A Delsarte–Yudin test of the axes through a cyclic code of length 40 and dimension 5 over GF(3) as a ground state of 1/(r² + 1)² on ℝP⁷⁹

N = 243 undirected axes in ℝ⁸⁰ act as classical particles. Two at an angle θ have the distance r = sin θ. The energy E sums 1/(r² + 1)² over all 29403 pairs, and E₀ is its minimum. The candidate is the axes through the sequences of length 40 over GF(3) that obey the linear recurrence with characteristic polynomial z⁵ + z⁴ + z³ + 1, with each symbol replaced by a vertex of an equilateral triangle centred at 0 and the whole vector normalized.

Bounds are rounded outwards (lower ones down, upper ones up). Unlike other decimals, differences from a bound (also as percentages) use its printed value.

Words that differ in w places have the inner product 1 − (3/80)w. The code is linear, and listing it gives each word's partners as 40 at w = 24, 80 at w = 25, 80 at w = 28, 40 at w = 30, 2 at w = 40. For axes these inner products are squared.

With t = cos²θ, a pair has f(t) = 1/(2 − t)². The zonal polynomials of ℝP⁷⁹ are P₁ = (80t − 1)/79, P₂ = (2296t² − 164t + 1)/2133, P₃ = (211904t³ − 36120t² + 1260t − 5)/177039, … Decimals are calculated from unrounded values, and then rounded.
t | partners n | f | P₁ | P₂ | P₃
1/400 | 80 | 160000/638401 | −4/395 | 17/60000 | −1.1706×10⁻⁵
1/256 | 80 | 65536/261121 | −11/1264 | 359/1941504 | −3.4831×10⁻⁶
1/100 | 40 | 10000/39601 | −1/395 | −19/98750 | 2.3723×10⁻⁵
1/64 | 40 | 4096/16129 | 1/316 | −19/40448 | 1013/26857472
1/4 | 2 | 16/49 | 19/79 | 23/474 | 101/13114
So E/N = ½ Σ n f = 30.52018. The candidate's structure factors S_k = 1 + Σ n P_k are S₁ = 0, S₂ = 1.1080, S₃ = 1.0166, so it's a 1-design. Any configuration's S_k are sums of squares, and for h = Σ c_k P_k,
2E/N = 243c₀ − h(1) + Σ n (f − h) + Σ_(k≥1) c_k S_k.
A bound needs h ≤ f and c₁, c₂, … ≥ 0.

With S₁ = 0 the 242 partners have the mean t = 163/19360, so Jensen's inequality suggests a tangent nearby. At t = 1/100, f = 10000/39601 and f′ = 0.2537878, so the tangent is h = 0.2531533 + 0.2506155 P₁. The slack f − h = (10000/7880599)(t − 1/100)²(599 − 200t)/(2 − t)² is nonnegative on [0, 1). Hence E₀/N ≥ (243c₀ − h(1))/2 ≈ (243 × 0.2531533 − 0.5037688)/2, and
30.5062 ≤ E₀/N ≤ 30.5202.

These bounds differ by 0.0140, which is 12% of the 0.119 saved over random positions. Of the slack, 3.1% comes from t = 1/400, 2.0% from t = 1/256, 0.9% from t = 1/64 and 94.0% from t = 1/4.